The least central charge that holds a charge −1/16 of mass 32 beside an electron, in an S state

In continuous space, with ħ = 1, take particle 1 of mass 1 and charge −1, particle 2 of mass 32 and charge −1/16, and a fixed centre of charge Z:
H = p₁²/2 + p₂²/64 − Z/r₁ − 0.0625Z/r₂ + 0.0625/r₁₂,
with r₁ and r₂ measured from the centre. The sector with L = 0 and even parity has a level below the 1s energy of particle 1 and the centre exactly when Z exceeds a critical value Z*. Enclose Z*.

Bounds are rounded outwards (lower ones down, upper ones up). Gaps come from the printed numbers, as does the percentage, which is rounded down.

Scaling. In the Bohr units of particle 1 and the centre, with λ = 1/Z, binding means that M(λ) = p₁²/2 + 0.03125p₂²/2 − 1/r₁ − 0.0625/r₂ + 0.0625λ/r₁₂ + ½ has a negative level. M rises with λ, so one trial function bounds λ* = 1/Z* from below. An upper bound needs a proof that M ≥ 0.

Counting levels. With Π the projector on particle 1's 1s state, Cauchy–Schwarz gives 1/r₁₂ ≥ Π/d(r₂), where d(r) = r + 1/r − (1/r + ½)exp(−2r) is the mean of r₁₂ in that state. Outside Π, M is then at least ½ − ⅛ − 0.0625 = 0.3125. So M has no more negative levels than p²/64 + v in the s wave, with v = (1/16)(λ/d − 1/r). At λ = 1, v is −0.085, −0.028, −0.0061, −9.2e-4, −1.2e-4 and −1.5e-5 at r = 0.5, 1, 2, 4, 8 and 16. By Sturm's theorem, the nodes of the zero-energy solution in a step potential below v bound the number of levels:
λ | nodes at r | levels, at most
1 | 1.2 | 1
1.02 | 1.2 | 1
1.725 | none | 0
The projection alone thus gives λ* ≤ 1.725.

Temple's bound for a coupling. M = M(1) has at most one negative direction, so any ψ with ⟨M⟩ < 0 gives M ≥ −|Mψ⟩⟨Mψ|/|⟨M⟩|. Cauchy–Schwarz bounds |Mψ⟩⟨Mψ| by K × 0.0625/r₁₂, with K = ⟨Mψ|16r₁₂|Mψ⟩. Hence λ* ≤ 1 + K/|⟨M⟩|, while any ψ gives λ* ≥ 1 − ⟨M⟩/⟨0.0625/r₁₂⟩. The two sides are optimized separately and evaluated in interval arithmetic, among
ψ = P(Ω) exp(−r₁ − 1.4r₂) + P(Ω − 1) exp(−2r₁ − 5.8r₂),
where each P(n) is any polynomial of degree n in r₁, r₂, r₁₂ (absent for n < 0).
Ω | terms | λ* ≥ | λ* ≤ | gap/(λ* − 1) | seconds
0 | 1 | 1.25 | 4.36 | 9.9 | 0.01
1 | 5 | 1.28 | 2.24 | 3.1 | 0.01
2 | 14 | 1.311 | 1.378 | 0.21 | 0.03
3 | 30 | 1.3125 | 1.3207 | 0.026 | 0.07
4 | 55 | 1.31296 | 1.31359 | 0.0020 | 0.2
5 | 91 | 1.31298 | 1.31317 | 6.1e-4 | 0.6
6 | 140 | 1.313003 | 1.313043 | 1.3e-4 | 2
7 | 204 | 1.313007 | 1.313018 | 3.5e-5 | 4
8 | 285 | 1.3130091 | 1.3130130 | 1.2e-5 | 8
9 | 385 | 1.3130096 | 1.3130112 | 5.1e-6 | 20
At Ω = 3, for example, the upper bound's function has ⟨M⟩ ≈ −0.013547 and K ≈ 0.0043437. Gaps are divided by λ* − 1 ≈ 0.313. The best bounds give 0.76160812 ≤ Z* ≤ 0.76160906.

What mattered at Ω = 7:
restriction | terms | λ* ≥ | λ* ≤ | gap/(λ* − 1)
no r₁₂ in P | 64 | 1.30 | 1.97 | 2.1
only even powers of r₁₂ | 120 | 1.31 | 1.42 | 0.35
P linear in r₁₂ | 113 | 1.312 | 1.331 | 0.061
without exp(−2r₁ − 5.8r₂) | 120 | 1.31300 | 1.31323 | 7.3e-4

What follows. Binding survives a net Coulomb repulsion at long range, down to a central charge at least 23.83% below 1. In the last four rungs the best trial function at its threshold has ⟨r₁₂⟩ = 2.08, 2.08, 2.08 and 2.08 (uncertified), and in the last ⟨1/r₁₂⟩ = 0.678. For Z between Z* and 1, and at 1 itself, the sector has exactly one bound level.